Weighted clusters for the spin-1/2 ring-exchange model on a modulated simple cubic lattice, J = (1, 1, 0.2, 0.5), K = 0.1

Spins 1/2 sit on an infinite simple cubic lattice with a periodic pattern of couplings. Its 3D cell has eight sites (A1, A2, B1 to B6), and B3(0,1,0) is B3 shifted by (0,1,0) cells. Each cell's 24 bonds form four symmetry classes:
class 1, J₁ = 1: A1–B1, A1–B3(0,1,0), A1–B6, A2–B2, A2–B4(0,−1,0), A2–B5 (making three-arm stars)
class 2, J₂ = 1: B1–B2, B1–B4(0,0,−1), B2–B3(−1,0,0), B3–B5(0,0,−1), B4–B6(−1,0,0), B5–B6 (making hexagons)
class 3, J₃ = 0.2: A1–B1(1,0,0), A1–B3, A1–B6(0,0,−1), A2–B2(0,0,1), A2–B4, A2–B5(−1,0,0) (making three-arm stars)
class 4, J₄ = 0.5: B1–B2(0,1,0), B1–B4, B2–B3, B3–B5, B4–B6, B5–B6(0,−1,0) (making hexagons)
H = Σ J Sᵢ·Sⱼ + K Σ R counts each bond once, with K = 0.1 and ħ = 1. Each cell has a term R on the rings A1–B1–B2(0,1,0)–B3(0,1,0), A1–B1–B4–B6, A1–B3(0,1,0)–B5(0,1,0)–B6, A2–B2–B1(0,−1,0)–B4(0,−1,0), A2–B2–B3–B5 and A2–B4(0,−1,0)–B6(0,−1,0)–B5. It is the cyclic permutation of the four spins plus its inverse. Bound the ground-state energy per site, e.

Bounds are rounded outwards (lower ones down, upper ones up). Unless stated otherwise, gaps and percentages come from the printed numbers.

Let c₁, c₂, c₃, c₄ be the means of ⟨S·S⟩ over each class and r that of ⟨R⟩ over the rings. Then e = 0.75 c₁ + 0.75 c₂ + 0.15 c₃ + 0.375 c₄ + 0.075 r. One bond has S·S = −3/4, 1/4 at total spin 0, 1, with levels −0.75, 0.25 in classes 1 and 2; −0.15, 0.05 in class 3; −0.375, 0.125 in class 4. R lies between −2 and 2. Term by term, e ≥ −(3/2) × 0.75 − (3/4) × 0.15 − (3/4) × 0.375 − (3/4) × 0.2 > −1.6688.

Any state bounds e from above. These repeat a unit along the given cell vectors, perhaps with commuting or disjoint gates on top, so that interval arithmetic can evaluate them on the infinite lattice.
optimized unit | repeated by | e ≤
eight unentangled spins | (1,0,0) (0,1,0) (0,0,1) | −0.5062
one 16-site cluster | (1,0,0) (0,1,0) (0,0,2) | −0.5957
one 16-site cluster joined by four 4-site gates | (1,1,0) (1,0,1) (0,1,1) | −0.6285

For Anderson's cluster bound, spread one cell's total couplings, 6 for c₁, 6 for c₂, 1.2 for c₃, 3 for c₄ and 0.6 for r, over the matching terms in a cluster, to make an operator W. Averaged over its symmetry copies, ⟨W⟩ = 8e in the ground state, so e ≥ λ/8 for its lowest eigenvalue λ. The weights can be tuned, and other terms added with weights that cancel over equivalent places, since neither changes that average. These are five of 38 clusters tried with tuned weights, each the best trade-off of bound and simplicity in its size range, except IV, picked as a weaker contrast:
I, B1 with its six neighbours and one further site: B1, A1(−1,0,0), A1, B4, B2(0,1,0), A2(0,1,0), B2, B4(0,0,−1)
II, B1 with its six neighbours and three further sites: B1, A1(−1,0,0), A1, B4, B2(0,1,0), A2(0,1,0), B2, B4(0,0,−1), B6, B3(0,1,0)
III, a class-1 bond with nine of its ten neighbours and two further sites: A1, B1, A1(−1,0,0), B4, B2(0,1,0), B6, B3(0,1,0), A2(0,1,0), B2, B4(0,0,−1), B5(0,1,0), B3, B6(0,0,−1)
IV, A1 with its six neighbours and six further sites: A1, B1, B6, B3(0,1,0), B3, B1(1,0,0), B6(0,0,−1), B2(1,0,0), B5(0,0,−1), B4(1,0,−1), B4, B2(0,1,0), B5(0,1,0)
V, a hexagon with ten of its 20 neighbours: A1, B3, B2, A2(0,0,−1), B4(0,0,−1), B6(0,0,−1), B1, B5(0,0,−1), A2, A1(0,−1,0), A1(0,0,−1), A2(0,1,−1), B5, B1(0,−1,0), B1(0,0,−1), B5(0,1,−1)

The table has certified lower bounds on e, with the number of free weights in brackets. The gap is from a row's best bound to the best trial state's energy, relative to 0.6473, that state's depth below the infinite-temperature energy 0.01875.
cluster | sites | bonds by class | equal weights | tuned weights | added pair terms | added four-site terms | gap | seconds
I | 8 | 3+2+1+2 | −0.7664 | −0.7465 (1) | −0.7377 (3) | none free | 17% | 0.2
II | 10 | 5+2+1+4 | −0.8153 | −0.7173 (4) | −0.7162 (9) | −0.7134 (38) | 13% | 0.8
III | 13 | 6+2+3+8 | −0.7860 | −0.7113 (10) | −0.7024 (22) | not run | 11% | 4
IV | 13 | 3+6+3+6 | −0.7810 | none free | −0.7810 (2) | −0.7810 (6) | 24% | 0.6
V | 16 | 10+4+4+6 | −0.7796 | −0.7387 (3) | −0.7340 (6) | not run | 16% | 24
On III, tuned weights close 47% of the gap from −0.7860 and added pair terms 5.7%. The 10 sites of II beat the 13 of IV by 0.0676.

Number the sites of III from 1 to 13. Each row's terms share its weight evenly.
for | terms | equal weight | mean in a ground state of that W | tuned weight
c₁ | 1–2 | 1 | −0.154 | 3.6
c₁ | 1–6, 1–7 | 2 | −0.421 | 1.57
c₁ | 4–8, 5–8 | 2 | −0.432 | 0.61
c₁ | 8–11 | 1 | −0.340 | 0.22
c₂ | 2–9, 2–10 | 6 | −0.486 | 6
c₃ | 1–12, 1–13 | 0.8 | −0.273 | 0.25
c₃ | 2–3 | 0.4 | −0.125 | 0.95
c₄ | 2–4, 2–5 | 0.75 | −0.106 | 2.86
c₄ | 4–6, 5–7 | 0.75 | −0.347 | 0.06
c₄ | 6–11, 7–11 | 0.75 | −0.270 | 0.29
c₄ | 9–12, 10–13 | 0.75 | −0.369 | −0.21
r | 1–2–4–6, 1–2–5–7 | 0.2 | −0.257 | 0.29
r | 1–7–11–6 | 0.1 | −0.064 | 0.08
r | 8–5–2–4 | 0.1 | −0.268 | 0.17
r | 8–4–6–11, 8–5–7–11 | 0.2 | 0.001 | 0.06
Equal weights let c₁ be −0.432 on 4–8 but −0.154 on the equivalent 1–2. Tuning gives these two terms the weights 0.31 and 3.6, and both means become −0.381 in a mixture of the tuned W's lowest states. For total Sᶻ = 1/2, 3/2, 5/2, 7/2, 9/2, W's lowest levels are −5.6912, −5.6912, −5.6910, −5.5263, −4.9940, and no other sector goes below the least of them. With these rounded weights, interval Cholesky factorization proves W ≥ −5.6913, so e ≥ −0.7115. The table's −0.7113 comes from a separate certificate, with the weights tuned to seven decimals.

That optimum still tells apart operators that the lattice makes equivalent. Added terms equalize the sets (a), (b) and (c) in turn, each the best of up to four tried, using five of the twelve further free weights.
set | added terms | mean just before its turn | weight
(a) | S·S on 2–11 | −0.148 | 0.69
(a) | S·S on 4–7, 5–6 | −0.303 | −0.69
(b) | S·S on 1–9, 1–10 | 0.243 | 2.39
(b) | S·S on 3–4, 3–5 | 0.216 | −2.39
(c) | S·S on 2–6, 2–7 | 0.222 | −1.62
(c) | S·S on 4–5 | 0.244 | 0.67
(c) | S·S on 4–11, 5–11 | 0.244 | 0.65
(c) | S·S on 6–7 | 0.244 | 0.3
The 15 earlier weights are now 3.41, 0.68, 1.37, 0.54, 6, 0.12, 1.08, 3.09, −0.04, 0.01, −0.06, 0.24, 0.03, 0.22, 0.11. With this rounding, W ≥ −5.6211, so e ≥ −0.7027, a gain of 0.0088. With unrounded weights, the three steps bring 55.2%, 19.4% and 25.4% of the gain. The table's −0.7024 comes from a separate certificate, with all 22 free weights tuned to seven decimals.

The best lower bound is the table's entry for III with added pair terms, whose certificate isn't printed. So −0.7024 ≤ e ≤ −0.6285, which is 0.1223 to 0.1962 below the unentangled state's −0.5062. Diagonalizing 16 sites with periods (1,1,0) (1,0,1) (0,1,1) gives an uncertified −0.6862.
uncertified mean | optimum of cluster III | best trial state | difference × coefficient in e
c₁ | −0.3826 | −0.3496 | 0.0248
c₂ | −0.3860 | −0.3461 | 0.0299
c₃ | −0.2302 | −0.1841 | 0.0069
c₄ | −0.2141 | −0.2019 | 0.0046
r | −0.1488 | −0.0462 | 0.0077
The last column adds up to 0.0739, which is cluster III's gap.

Retuning cluster III, without added terms, at other values of K gives these bounds, beside some of its uncertified means:
K | e ≥ | r
−0.5 | −0.9596 | 1.01
−0.3 | −0.8208 | 0.81
−0.1 | −0.7289 | 0.38
0.3 | −0.7863 | −0.96
0.5 | −0.9636 | −1.31
0.9 | −1.3920 | −1.51
Used as a trial state at another K, the original ground state has energy e + (0.75 r)(K − 0.1), which can't be below that row's bound. Since e ≤ −0.6285, K = 0.3 gives r ≥ (−0.7863 + 0.6285)/0.15 ≥ −1.052 and K = −0.3 gives r ≤ (−0.8208 + 0.6285)/(−0.3) ≤ 0.641.